Completing the square for a linear-plus-cubic potential in three dimensions

(a) A particle in three dimensions has H = −∇² + V with V = r³/2 + r/2 (ħ²/2m = 1). E₀ is its lowest energy. Bound E₀ from below by factorizing H, and from above by a trial state.
(b) As in (a), with V = 4r³ + r/2.
(c) As in (a), with V = 9r³ + r/2.

Bounds are rounded outwards (lower ones down, upper ones up). Gaps, and the percentages by which bounds miss, come from the rounded numbers as printed.

(a) The ground state has no node, so work among radial states. Here ∇²ψ = ψ″ + 2ψ′/r, with weight r².

For real W(r), integrating ‖ψ′ + Wψ‖² by parts gives H = A†A + U, with A = d/dr + W and U = V + div W − W², where div W = W′ + 2W/r (it is enough to treat ψ that vanish near r = 0). As A†A ≥ 0, E₀ ≥ inf U, and a number lies under U if the difference can be written with no negative term.

With W = ar, U = r³/2 − a²r² + r/2 + 3a, and inf U is largest near a = 1.05. For W = 13r/12,
  div W = 13/4 and W² = 169r²/144
  U = r³/2 − 169r²/144 + r/2 + 13/4
  U − 3 = r³/2 − 169r²/144 + r/2 + 1/4 = (r − 4/3)²(r/2 + 11/80) + (1/45)(r − 1/2)² ≥ 0
so E₀ ≥ 3.

Upper bound. The mean energy of any trial state is at least E₀. The state ψ = e^(−a²r²/2) has ⟨rⁿ⁺²⟩/⟨rⁿ⟩ = (n + 3)/(2a²) and ⟨r⟩ = 2/(√π·a), and kinetic energy 3a²/2. So ⟨H⟩ = 3a²/2 + 2/(√π·a³) + 1/(√π·a), which has a minimum near a = 1.06, and a = 17/16 gives E₀ ≤ 867/512 + 8192/(4913√π) + 16/(17√π) < 3.1651.

So 3.0000 ≤ E₀ ≤ 3.1651, a gap of 5.2% of the zero-point energy. Numerically (uncertified) E₀ ≈ 3.16065. On the same scale the lower bound misses it by 5.1%, and the upper by 0.14%. In the numerical state, ⟨A†A⟩ makes up 4% of E₀ − 3 and ⟨U − 3⟩ the other 96%.

(b) With W = ar, U = 4r³ − a²r² + r/2 + 3a, and inf U is largest near a = 2.28. For W = 7r/3,
  div W = 7 and W² = 49r²/9
  U = 4r³ − 49r²/9 + r/2 + 7
  U − 95/16 = 4r³ − 49r²/9 + r/2 + 17/16 = 4r(r − 5/6)² + (11/9)(r − 41/44)² + 1/792 ≥ 0
so E₀ ≥ 95/16 > 5.937.

With W = kr + b + a/r, U = 4r³ − k²r² + (1/2 − 2bk)r − 2ak − b² + 3k + (2b − 2ab)/r + (a − a²)/r², and inf U is largest near a = 0.0874, b = −0.379 and k = 2.67. For W = 31r/12 − 1/3 + 1/(12r),
  div W = 31/4 − 2/(3r) + 1/(12r²) and W² = 961r²/144 − 31r/18 + 13/24 − 1/(18r) + 1/(144r²)
  U = 4r³ − 961r²/144 + 20r/9 + 173/24 − 11/(18r) + 11/(144r²)
  r²(U − 73/12) = 4r⁵ − 961r⁴/144 + 20r³/9 + 9r²/8 − 11r/18 + 11/144 = (r − 5/6)²[(r − 1/4)²(4r + 44/25) + 279r²/1250 + 7r/500] + 887r⁴/90000 + 73r³/2250 ≥ 0
so E₀ ≥ 73/12 > 6.083.

Upper bound. The state ψ = e^(−a²r²/2) has ⟨rⁿ⁺²⟩/⟨rⁿ⟩ = (n + 3)/(2a²) and ⟨r⟩ = 2/(√π·a), and kinetic energy 3a²/2. So ⟨H⟩ = 3a²/2 + 16/(√π·a³) + 1/(√π·a), which has a minimum near a = 1.57, and a = 8/5 gives E₀ ≤ 96/25 + 125/(32√π) + 5/(8√π) < 6.397.

So 6.083 ≤ E₀ ≤ 6.397, a gap of 4.9% of the zero-point energy. Numerically (uncertified) E₀ ≈ 6.3726. On the same scale the lower bounds 5.937 and 6.083 miss it by 6.8% and 4.5%, and the upper by 0.38%. In the numerical state, and for the last W, ⟨A†A⟩ makes up 8% of E₀ − 73/12 and ⟨U − 73/12⟩ the other 92%.

(c) With W = ar, U = 9r³ − a²r² + r/2 + 3a, and inf U is largest near a = 3.12. For W = 3r,
  div W = 9 and W² = 9r²
  U = 9r³ − 9r² + r/2 + 9
  U − 319/40 = 9r³ − 9r² + r/2 + 41/40 = 9r(r − 2/3)² + 3(r − 7/12)² + 1/240 ≥ 0
so E₀ ≥ 319/40 > 7.97.

With W = kr + b + a/r, U = 9r³ − k²r² + (1/2 − 2bk)r − 2ak − b² + 3k + (2b − 2ab)/r + (a − a²)/r², and inf U is largest near a = 0.0917, b = −0.469 and k = 3.68. For W = 43r/12 − 5/12 + 1/(12r),
  div W = 43/4 − 5/(6r) + 1/(12r²) and W² = 1849r²/144 − 215r/72 + 37/48 − 5/(72r) + 1/(144r²)
  U = 9r³ − 1849r²/144 + 251r/72 + 479/48 − 55/(72r) + 11/(144r²)
  r²(U − 124/15) = 9r⁵ − 1849r⁴/144 + 251r³/72 + 137r²/80 − 55r/72 + 11/144 = (r − 1/5)²[(r − 7/10)²(9r + 979/720) + 2(r − 443/576)² + 4003/829440] + r/1800 + 1001/450000 ≥ 0
so E₀ ≥ 124/15 > 8.26.

Upper bound. The state ψ = e^(−a²r²/2) has ⟨rⁿ⁺²⟩/⟨rⁿ⟩ = (n + 3)/(2a²) and ⟨r⟩ = 2/(√π·a), and kinetic energy 3a²/2. So ⟨H⟩ = 3a²/2 + 36/(√π·a³) + 1/(√π·a), which has a minimum near a = 1.84, and a = 9/5 gives E₀ ≤ 243/50 + 500/(81√π) + 5/(9√π) < 8.66.

So 8.26 ≤ E₀ ≤ 8.66, a gap of 4.6% of the zero-point energy. Numerically (uncertified) E₀ ≈ 8.621. On the same scale the lower bounds 7.97 and 8.26 miss it by 7.6% and 4.2%, and the upper by 0.45%. In the numerical state, and for the last W, ⟨A†A⟩ makes up 8% of E₀ − 124/15 and ⟨U − 124/15⟩ the other 92%.